Weighted clusters for the mixed-spin (1/2, 1) XXZ model on a bond-depleted checkerboard lattice, J = (1, 1, 1), Δ = 2

Spins 1/2 (A sites) and 1 (B and C sites) sit on an infinite checkerboard lattice with 1/3 of its bonds removed. Its 2D cell has four sites (A, B1, B2, C), and B1(0,−1) is B1 shifted by (0,−1) cells. Each cell's eight bonds form three symmetry classes:
class 1, J₁ = 1: A–B1, A–B1(0,−1), A–B2, A–B2(−1,0) (making a connected net)
class 2, J₂ = 1: A–C, A–C(−1,−1) (making chains)
class 3, J₃ = 1: B1–B2, B1–B2(−1,1) (making chains)
H = Σ J (SˣᵢSˣⱼ + SʸᵢSʸⱼ + Δ SᶻᵢSᶻⱼ) counts each bond once, with Δ = 2 and ħ = 1. Bound the ground-state energy per site, e.

Bounds are rounded outwards (lower ones down, upper ones up), and the levels in the term-by-term sum down. Gaps and percentages come from the printed numbers.

Let t₁, t₂, t₃ be the means of ⟨SˣSˣ + SʸSʸ⟩ over each class and z₁, z₂, z₃ those of ⟨SᶻSᶻ⟩ over each class. Then e = t₁ + 0.5 t₂ + 0.5 t₃ + 2z₁ + z₂ + z₃. One bond splits by its total Sᶻ, with levels −0.5 ± √0.75, 1 in classes 1 and 2; −1 ± √3, −2, −1, 1, 2 in class 3. Term by term, e ≥ −(3/2) × 1.3661 − (1/2) × 2.7321 = −3.4152.

Any state bounds e from above. These repeat a unit along the given cell vectors, perhaps with commuting or disjoint gates on top, so that interval arithmetic can evaluate them on the infinite lattice.
optimized unit | repeated by | e ≤
four unentangled spins | (1,0) (0,1) | −1.5 + 10⁻⁶
four spins with 8 commuting gates exp(−iθSᶻSᶻ), one a bond, in local axes | (1,0) (0,1) | −1.6558
one 8-site cluster | (1,0) (0,2) | −1.6060
one 11-site, one 10-site and three 1-site clusters joined by six 3-site gates | (2,2) (1,−2) | −1.6538

For Anderson's cluster bound, spread one cell's total couplings, 4 for t₁, 2 for t₂, 2 for t₃, 8 for z₁, 4 for z₂ and 4 for z₃, over the matching terms in a cluster, to make an operator W. Averaged over its symmetry copies, ⟨W⟩ = 4e in the ground state, so e ≥ λ/4 for its lowest eigenvalue λ. The weights can be tuned, and other terms added with weights that cancel over equivalent places, since neither changes that average. These are five of 37 clusters tried with tuned weights, each the best trade-off of bound and simplicity in its size range, except IV, picked as a weaker contrast:
I, a class-1 bond with three of its seven neighbours: A, B1, B2, C, B2(−1,1)
II, a triangle with three of its eight neighbours: A, B1, B2, C, B1(1,−1), B2(−1,1)
III, a triangle with four of its eight neighbours and one further site: A, B1, B2, C, C(−1,−1), A(1,1), B1(1,−1), B2(−1,1)
IV, C with its two neighbours and six further sites: C, A, A(1,1), B1, B2, B1(1,0), B2(0,1), A(1,0), A(0,1)
V, a triangle with six of its eight neighbours and two further sites: A, B1, B2, C, C(−1,−1), A(1,1), A(1,0), A(0,1), B1(1,−1), B2(−1,1), A(−1,−1)

The table has certified lower bounds on e, with the number of free weights in brackets. The gap is from a row's best bound to the best trial state's energy, relative to that energy's magnitude, 1.6558.
cluster | sites | bonds by class | equal weights | tuned weights | added one- and two-site terms | added three-site terms | gap | seconds
I | 5 | 2+1+2 | −1.9431 | −1.8838 (4) | −1.8725 (10) | −1.8666 (20) | 13% | 0.5
II | 6 | 2+1+3 | −2.1070 | −1.8642 (2) | −1.8607 (4) | −1.8598 (6) | 12% | 0.6
III | 8 | 2+3+3 | −2.1160 | −1.7602 (6) | −1.7518 (9) | −1.7504 (13) | 5.7% | 3
IV | 9 | 8+2+2 | −2.4172 | −2.0523 (2) | none free | none free | 24% | 2
V | 11 | 6+4+3 | −1.8655 | −1.7298 (12) | −1.7282 (23) | not run | 4.4% | 28
On V, tuned weights close 65% of the gap from −1.8655 and added one- and two-site terms 0.76%. The 8 sites of III beat the 9 of IV by 0.3019.

Number the sites of V from 1 to 11. Each row's terms share its weight evenly.
for | terms | equal weight | mean in a ground state of that W | tuned weight
t₁ | 1–2, 1–3 | 4/3 | −0.055 | 3.04
t₁ | 2–8, 3–7 | 4/3 | 0.130 | 0.67
t₁ | 7–9, 8–10 | 4/3 | −0.607 | 0.29
t₂ | 1–4 | 0.5 | −0.283 | 0.81
t₂ | 1–5 | 0.5 | −0.283 | 0.81
t₂ | 4–6 | 0.5 | −0.476 | 0.19
t₂ | 5–11 | 0.5 | −0.476 | 0.19
t₃ | 2–3 | 2/3 | −0.675 | 0.91
t₃ | 2–10, 3–9 | 4/3 | −0.604 | 1.09
z₁ | 1–2, 1–3 | 8/3 | −0.031 | 4.81
z₁ | 2–8, 3–7 | 8/3 | 0.217 | 1.65
z₁ | 7–9, 8–10 | 8/3 | −0.376 | 1.54
z₂ | 1–4 | 1 | −0.376 | 2.02
z₂ | 1–5 | 1 | −0.376 | 2.02
z₂ | 4–6 | 1 | −0.426 | −0.02
z₂ | 5–11 | 1 | −0.426 | −0.02
z₃ | 2–3 | 4/3 | −0.720 | 2.61
z₃ | 2–10, 3–9 | 8/3 | −0.625 | 1.39
Equal weights let z₁ be −0.376 on 7–9 but 0.217 on the equivalent 2–8. Tuning gives these two terms the weights 0.77 and 0.83, and both means become −0.031 in a mixture of the tuned W's lowest states. For total Sᶻ = 1/2, 3/2, 5/2, 7/2, 9/2, W's lowest levels are −6.9190, −6.9188, −6.9081, −6.8816, −6.2952, and no other sector goes below the least of them. With these rounded weights, interval Cholesky factorization proves W ≥ −6.9191, so e ≥ −1.7298.

That optimum still tells apart operators that the lattice makes equivalent. Added terms equalize the set below, the best of up to four tried, using one of the eleven further free weights.
added terms | mean beforehand | weight
SˣSˣ + SʸSʸ on 1–9, 1–10 | 0.048 | −0.24
SˣSˣ + SʸSʸ on 2–7, 3–8 | 0.072 | 0.24
The 18 earlier weights are now 2.816, 0.889, 0.295, 0.814, 0.814, 0.186, 0.186, 0.919, 1.081, 4.881, 1.598, 1.521, 2.019, 2.019, −0.019, −0.019, 2.622, 1.378. With this rounding, W ≥ −6.9143, so e ≥ −1.7286, a gain of 0.0012. The table's −1.7282 comes from a separate certificate, with all 23 free weights tuned to seven decimals.

The best lower bound is the table's entry for V with added one- and two-site terms, whose certificate isn't printed. So −1.7282 ≤ e ≤ −1.6558, which is 0.1558 to 0.2282 below the unentangled state's −1.5.
uncertified mean | optimum of cluster V | best trial state | difference × coefficient in e
t₁ | −0.0812 | −0.0385 | 0.0427
t₂ | −0.2479 | −0.2073 | 0.0203
t₃ | −0.5512 | −0.2856 | 0.1328
z₁ | −0.0312 | 0.0001 | 0.0626
z₂ | −0.4178 | −0.4444 | −0.0266
z₃ | −0.7672 | −0.9266 | −0.1594
The last column adds up to 0.0724, which is cluster V's gap.

Retuning cluster III, without added terms, at other values of Δ gives these bounds, beside some of its uncertified means:
Δ | e ≥ | z₁ | z₂ | z₃
0.5 | −1.0643 | −0.06 | −0.11 | −0.34
1 | −1.2275 | −0.07 | −0.22 | −0.45
1.5 | −1.4717 | −0.07 | −0.36 | −0.58
2.5 | −2.0797 | −0.03 | −0.43 | −0.83
3 | −2.4182 | −0.02 | −0.45 | −0.89
4 | −3.1241 | −0.01 | −0.47 | −0.94
Used as a trial state at another Δ, the original ground state has energy e + (z₁ + 0.5 z₂ + 0.5 z₃)(Δ − 2), which can't be below that row's bound. Since e ≤ −1.6558, Δ = 4 gives z₁ + 0.5 z₂ + 0.5 z₃ ≥ (−3.1241 + 1.6558)/2 ≥ −0.735 and Δ = 1 gives z₁ + 0.5 z₂ + 0.5 z₃ ≤ (−1.2275 + 1.6558)/(−1) ≤ −0.428.